Ground-state conditions on ⟨Z⟩ for the spin-1/2 XXZ model in a field on the bond-decorated hyperhoneycomb lattice, J = (1, 0.4), Δ = 0.5, h = 0.5

Spins 1/2 with Pauli matrices X, Y, Z sit on the infinite hyperhoneycomb lattice with an extra site on every bond. Its 3D cell has ten sites (A1 to A4, B1, B2, C1 to C4), and C1(0,−1,0) is C1 shifted by (0,−1,0) cells. Each cell's twelve bonds form two symmetry classes:
class 1, J₁ = 1: A1–B1, A2–B2, A3–B1, A4–B2 (making three-site paths)
class 2, J₂ = 0.4: A1–C1, A1–C2, A2–C1(0,−1,0), A2–C2, A3–C3(0,0,1), A3–C4(−1,0,1), A4–C3, A4–C4 (making chains)
H = Σ J (XᵢXⱼ + YᵢYⱼ + Δ ZᵢZⱼ) − h Σ Zᵢ counts each bond once, with Δ = 0.5 and h = 0.5. Bound m(C), the mean of ⟨Z⟩ over the C sites, from both sides, for every periodic state that has the least energy per site, e.

Bounds and ranges are rounded outwards (lower ends down, upper ends up), and a tiny safety margin can shift even round values. Widths and percentages come from the printed numbers.

Let t₁, t₂ be the means of ⟨XX + YY⟩ over each class, z₁, z₂ those of ⟨ZZ⟩ over each class and m(A), m(B), m(C) those of ⟨Z⟩ over each letter's sites. Then e = 0.4 t₁ + 0.32 t₂ + 0.2 z₁ + 0.16 z₂ − 0.2 m(A) − 0.1 m(B) − 0.2 m(C). Averaged over spin rotations about z, a bond has ⟨XX⟩ = ⟨YY⟩ = t/2. A ground state is stationary, ⟨[H, O]⟩ = 0 for any local O. It is also stable, ⟨P†[H, P]⟩ ≥ 0, as no local operator P can lower its energy (Bratteli–Kishimoto–Robinson). Both conditions are linear in the state, so they survive averaging over symmetries.

Call C1 site 0 and its neighbours A1, A2(0,1,0) sites 1 to 2. Then
  [H, X₀]/2i = −0.5 Y₀ + 0.2 Y₀Z₁ + 0.2 Y₀Z₂ − 0.4 Z₀Y₁ − 0.4 Z₀Y₂
  [H, Y₀]/2i = 0.5 X₀ − 0.2 X₀Z₁ − 0.2 X₀Z₂ + 0.4 Z₀X₁ + 0.4 Z₀X₂
For P = aX₀ + ibY₀, stability reads a²(0.5 m(C) − 0.4 z₂ − 0.4 t₂) + 2ab(−0.5 + 0.4 m(A)) + b²(0.5 m(C) − 0.4 z₂ − 0.4 t₂) ≥ 0 for all real a and b. In particular a = ±b gives m(C) − 0.8 z₂ − 0.8 t₂ − 1 + 0.8 m(A) ≥ 0 and m(C) − 0.8 z₂ − 0.8 t₂ + 1 − 0.8 m(A) ≥ 0.
Stationarity of Y₀X₁, with equivalent strings merged and B1 as site 3 and C2 as site 4, is
  0.4 m(C) − 0.4 m(A) − 0.2 ⟨X₀X₁Z₂⟩ + 0.5 ⟨Y₀Y₁Z₃⟩ + 0.2 ⟨Y₀Y₁Z₄⟩ − ⟨Y₀Z₁Y₃⟩ − 0.4 ⟨Y₀Z₁Y₄⟩ + 0.4 ⟨Z₀X₁X₂⟩ = 0.

Any state bounds e from above. These repeat a unit along the given cell vectors, perhaps with commuting or disjoint gates on top, so that interval arithmetic can evaluate them on the infinite lattice.
optimized unit | repeated by | e ≤
ten unentangled spins | (1,0,0) (0,1,0) (0,0,1) | −0.7938
ten spins with 12 commuting gates exp(−iθSᶻSᶻ), one a bond, in local axes | (1,0,0) (0,1,0) (0,0,1) | −1.0282
one 11-site and one 9-site cluster | (1,1,0) (1,0,−1) (1,−1,0) | −1.0429
one 11-site and one 9-site cluster joined by four 4-site gates | (1,1,0) (1,0,−1) (1,−1,0) | −1.0688

The matrix ⟨P†Q⟩ over any list of operators is positive semidefinite in every state. A ground state averaged over symmetries keeps its energy, so entries can be equated under translations and 16 point operations, and many vanish or coincide by spin symmetries and time reversal. Optimizing over the remaining entries, or moments, is a semidefinite program, whose dual certificate is verified in interval arithmetic. Lists are centred on A1, B1 and C1, with 1 included, and reach is the sum of an operator's sites' distances from the centre, in bonds. This positivity uses X, Y, Z to reach 5 (93+81+81); H's own bond strings to reach 5 (36+30+30); other Pauli strings on bonds to reach 3 (36+36+36); products of spins two steps apart to reach 2 (54+45+45). Stability uses X, Y, Z to reach 4 (57+57+57); bond strings to reach 1 (27+18+18). The equations come from those short products O of two listed operators whose commutator needs no new moment. Each row minimizes and maximizes m(C), and also e where no trial energy is assumed.
row | constraints | moments | equations | m(C) | width, of the possible 2 | e | seconds for m(C)
1 | positivity, and e at most the unentangled state's | 1035 | 0 | −0.940 to 1.000 | 97% | ≥ −1.1122 | 2
2 | positivity, and e at most the best trial state's | 1035 | 0 | 0.095 to 0.823 | 36% | ≥ −1.1122 | 2
3 | positivity and stationarity, with no trial state | 1035 | 42 | −1.000 to 1.000 | 100% | −1.1103 to 0.9401 | 2
4 | row 3, and stability for P on one site | 1035 | 42 | −0.667 to 1.000 | 83% | −1.1103 to −0.2199 | 2
5 | row 3, and stability for sums of one-site operators | 1135 | 57 | −0.508 to 0.992 | 75% | −1.1103 to −0.2636 | 3
6 | row 5, with bond strings in those sums | 1430 | 111 | −0.091 to 0.897 | 49% | −1.1103 to −0.8369 | 4
7 | row 6 without stationarity | 1430 | 0 | −0.166 to 0.930 | 55% | −1.1122 to −0.8196 | 4
8 | row 6, and e at most the best trial state's | 1430 | 111 | 0.195 to 0.733 | 27% | ≥ −1.1103 | 4
9 | row 8 with longer lists | 3455 | 228 | 0.334 to 0.704 | 19% | ≥ −1.0953 | 45

Row 9 takes X, Y, Z to reach 6 (129+129+129); H's own bond strings to reach 7 (54+54+54); other Pauli strings on bonds to reach 5 (72+60+60); three-spin products on connected triples to reach 3 (162+135+135) for positivity and bond strings to reach 3 (54+54+54) for stability. The trial energy alone (row 2) leaves a window of 0.728, stability and stationarity alone (row 6) leave 0.988, and together (row 8) they leave 0.538. With no wavefunction at all, the conditions prove e ≤ −0.8369, which beats the unentangled state but not the best one.

The rows' certificates aren't printed. Row 9 gives the best lower bound on e, and a trial state the best upper one. So −1.0953 ≤ e ≤ −1.0688, which is 0.2750 to 0.3015 below the unentangled state's −0.7938. Diagonalizing 10 sites with periods (1,0,0) (0,1,0) (0,0,1) gives an uncertified −1.1003, which the lower bound rules out for the infinite lattice.
The result is 0.334 ≤ m(C) ≤ 0.704, from row 9. The unentangled state has 0.494, and the best trial state has 0.572. Row 8 also bounds other symmetry-averaged means:
mean | proved range
t₁ | −1.366 to −1.204
t₂ | −1.096 to −0.732
z₁ | −0.587 to −0.420
XX on A1–A2 (2 steps apart) | −0.011 to 0.427
XX on A1–A3 (2 steps apart) | 0.272 to 0.439
XX on A1–B2 (3 steps apart) | −0.395 to 0.080

At other fields, row 6 needs no trial state to give:
h | m(C) | e | width of e's range, relative to its lower end
0.1 | −0.790 to 0.807 | −1.0391 to −0.6490 | 38%
0.3 | −0.631 to 0.840 | −1.0673 to −0.7148 | 33%
0.7 | 0.303 to 0.933 | −1.1617 to −0.9506 | 18%
0.9 | 0.484 to 0.969 | −1.2247 to −1.0581 | 14%
1.3 | 0.781 to 0.974 | −1.3987 to −1.3137 | 6.1%